Sharing out the kinetic energy in H₆⁵⁺ as a piece of the simple cubic lattice

Nuclei 1–6, each of charge 1, are fixed at (0,0,0), (0,1,0), (1,1,0), (1,1,1), (2,1,1) and (2,2,1), in units of 1.2. An electron in ℝ³, at distances r₁, …, r₆ from them, has H = −½Δ − 1/r₁ − … − 1/r₆ in atomic units. How well do fragments of fewer than 6 nuclei bound its ground energy E from below?

Bounds are rounded outwards (lower ones down, upper ones up). Gaps, and the percentages of them closed, come from the printed bounds.

The point group Ci makes the sites within {1,6}, {2,5} and {3,4} equivalent. The distances are
site | to 1 | to 2 | to 3 | to 4 | to 5 | to 6
1 | 0 | 1.2 | 1.70 | 2.08 | 2.94 | 3.6
2 | 1.2 | 0 | 1.2 | 1.70 | 2.68 | 2.94
3 | 1.70 | 1.2 | 0 | 1.2 | 1.70 | 2.08

If H is an average of Hamiltonians with charges on fewer sites, E is at least the average of their ground energies, since H's ground state is a trial state for each of these fragments. If each fragment's weight is shared among its images under Ci, it's enough to match the total charges 2 on {1,6}, 2 on {2,5} and 2 on {3,4}. Single atoms do best with charge 6 each and the weights 1/3, 1/3 and 1/3, which gives E ≥ −18. For more sites, a search with linear programs picks weights, and charges in steps of 0.5. Beyond pairs it skips some sets of sites, favouring the most spread out. Pairs are certified in spheroidal coordinates, larger fragments by Birman–Schwinger.

With nearest-neighbour pairs:
−½Δ − 3/r₁ − 3/r₂ (sites 1.2 apart) ≥ −7.520, weight 2/3
−½Δ − 3/r₃ − 3/r₄ (sites 1.2 apart) ≥ −7.520, weight 1/3
The charges add up: (2/3)(3) = 2 on {1,6}; (2/3)(3) = 2 on {2,5}; (1/3)(6) = 2 on {3,4}. So E ≥ −(2/3)(7.520) − (1/3)(7.520) ≥ −7.520.

With all pairs:
−½Δ − 3/r₁ − 3/r₄ (sites 2.08 apart) ≥ −6.034, weight 2/3
−½Δ − 3/r₂ − 3/r₅ (sites 2.68 apart) ≥ −5.641, weight 1/3
The charges add up: (2/3)(3) = 2 on {1,6}; (1/3)(6) = 2 on {2,5}; (2/3)(3) = 2 on {3,4}. So E ≥ −(2/3)(6.034) − (1/3)(5.641) ≥ −5.903.

With triples:
−½Δ − 2/r₁ − 2/r₃ − 2/r₅ (sites 1.70, 2.94, 1.70 apart) ≥ −4.515, weight 1
Its images average to H, so E ≥ −4.515.

With quadruples:
−½Δ − 1.5/r₁ − 1.5/r₂ − 1.5/r₄ − 1.5/r₅ (sites 1.2, 2.08, 2.94, 1.70, 2.68, 1.2 apart) ≥ −4.214, weight 2/9
−½Δ − 1.5/r₁ − 1.5/r₂ − 1.5/r₄ − 2/r₆ (sites 1.2, 2.08, 3.6, 1.70, 2.94, 1.70 apart) ≥ −4.272, weight 2/9
−½Δ − 2/r₁ − 1.5/r₃ − 1.5/r₄ − 2/r₆ (sites 1.70, 2.08, 3.6, 1.2, 2.08, 1.70 apart) ≥ −4.884, weight 2/9
−½Δ − 1.5/r₂ − 1/r₃ − 1/r₄ − 1.5/r₅ (sites 1.2, 1.70, 2.68, 1.2, 1.70, 1.2 apart) ≥ −3.638, weight 1/3
The charges add up: (2/9)(1.5) + (2/9)(3.5) + (2/9)(4) = 2 on {1,6}; (2/9)(3) + (2/9)(1.5) + (1/3)(3) = 2 on {2,5}; (2/9)(1.5) + (2/9)(1.5) + (2/9)(3) + (1/3)(2) = 2 on {3,4}. So E ≥ −(2/9)(4.214) − (2/9)(4.272) − (2/9)(4.884) − (1/3)(3.638) ≥ −4.184.

All 6 nuclei together, with 10 Sturmian shells each, give −3.9619 ≤ E ≤ −3.9547 in 2.3 s. Gaps are measured from −3.9547.
fragments | site sets tried | lower | gap/(−E) | previous gap closed | added time
atoms | 3 | −18 | 355% | – | –
nearest-neighbour pairs | 3 | −7.520 | 90% | 75% | 0.1 s
all pairs | 9 | −5.903 | 49% | 45% | 0.4 s
triples | 8 | −4.515 | 14% | 71% | 7.1 s
quadruples | 8 | −4.184 | 5.8% | 59% | 27 s

By weight, the chosen pairs are 2.28 apart, against 1.94 over all 15 pairs. Searching again without one pair and its equivalents takes −5.903 to −6.096 for {1,4} and −6.014 for {2,5}. The pair bound lets each fragment choose its own state, with these uncertified moments:
state | ⟨−½Δ⟩ | ⟨1/r⟩ at 1,6 | ⟨1/r⟩ at 2,5 | ⟨1/r⟩ at 3,4
{1,4}, charges 3, 3 | 4.17 | 1.70 | – | 1.70
{2,5}, charges 3, 3 | 4.38 | – | 1.67 | –
all 6 | 1.0 | 0.590 | 0.789 | 1.12
On average they pay 4.24 of kinetic energy for 10.1 of attraction, where the real state pays 1.0 for 5.0.

The nuclei repel by at least 8.816, so the −7.520 from nearest-neighbour pairs, unlike the atoms' bound, puts this geometry above −0.5, the energy of hydrogen and 5 distant bare nuclei.